The band edge of a layered potential

(a) A particle on the line has H = −d²/dx² + V (ħ²/2m = 1). V is periodic, and each period has layers of widths w = (1, 1, 1/2) and heights h = (0, 6, 8). Enclose the bottom E₀ of the spectrum.
(b) As in (a), with h = (0, 10, 8).

Bounds are rounded outwards (lower ones down, upper ones up), the free gap is rounded down, and the rank-one test's sum is rounded up. Percentages come from the rounded numbers as printed.

(a) The bottom belongs to a periodic function, and H ≥ V + W′ − W² for any W. The mean of V is μ = (6 + 4)/(5/2) = 4, an upper bound. With W′ = μ − V, W passes the interfaces at 0, 4, 2, 0 plus a constant, so centring it gives E₀ ≥ 4 − 2² = 0, no better than min V.

On one period −d²/dx² ≥ Δ(1 − |1⟩⟨1|), with Δ ≤ 4π²/(Σw)², the free gap, and |1⟩ the normalized constant. By Cauchy–Schwarz, H ≥ E if E < Δ and Σw/(h + Δ − E) ≤ Σw/Δ. Here 16π²/25 > 25/4 = Δ, and E = 7/3 passes the rank-one test: 12/47 + 12/119 + 6/143 ≤ 0.3982 ≤ 2/5. So E₀ ≥ 7/3 > 2.333.

For an upper bound let g be periodic with mean zero and g″ = V − μ, so that ∫Vg = −∫g′². At depth t in each layer, the first-order correction is
  g = 1/20 + 11t/5 − 2t²: ∫g′² = 103/75, ∫g² = 311/1200
  g = 1/4 − 9t/5 + t²: ∫g′² = 73/75, ∫g² = 191/1200
  g = −11/20 + t/5 + 2t²: ∫g′² = 133/150, ∫g² = 57/800
In all ∫g′² = 97/30, ∫g² = 47/96 and ∫(V − μ)g² = −13/30. So 1 + g gives E₀ ≤ 4 + (−97/30 − 13/30)/(5/2 + 47/96) = 796/287 < 2.774.

So 2.333 ≤ E₀ ≤ 2.774, a gap of 35% of the depth below V's mean (1.25). Numerically (uncertified) E₀ ≈ 2.7535. On the same scale the lower bounds 0.000 and 2.333 miss it by 220% and 34%, and the upper bounds 4.000 and 2.774 by 100% and 1.6%.

(b) The mean of V is μ = (10 + 4)/(5/2) = 28/5, an upper bound. With W′ = μ − V, W passes the interfaces at 0, 28/5, 6/5, 0 plus a constant, so centring it gives E₀ ≥ 28/5 − (14/5)² = −56/25 = −2.24, no better than min V.

Here 16π²/25 > 25/4 = Δ, and E = 8/3 passes the rank-one test: 12/43 + 12/163 + 6/139 ≤ 0.3959 ≤ 2/5. So E₀ ≥ 8/3 > 2.66.

At depth t in each layer, the first-order correction is
  g = 7/20 + 13t/5 − 14t²/5: ∫g′² = 199/75, ∫g² = 1121/2000
  g = 3/20 − 3t + 11t²/5: ∫g′² = 169/75, ∫g² = 921/2000
  g = −13/20 + 7t/5 + 6t²/5: ∫g′² = 103/50, ∫g² = 743/12000
In all ∫g′² = 209/30, ∫g² = 2599/2400 and ∫(V − μ)g² = −241/250. So 1 + (3/4)g gives E₀ ≤ 28/5 + (−209/32 − 2169/4000)/(5/2 + 7797/12800) < 3.33.

So 2.66 ≤ E₀ ≤ 3.33, a gap of 29% of the depth below V's mean (2.35). Numerically (uncertified) E₀ ≈ 3.254. On the same scale the lower bounds −2.24 and 2.66 miss it by 234% and 25%, and the upper bounds 5.60 and 3.33 by 100% and 3.2%.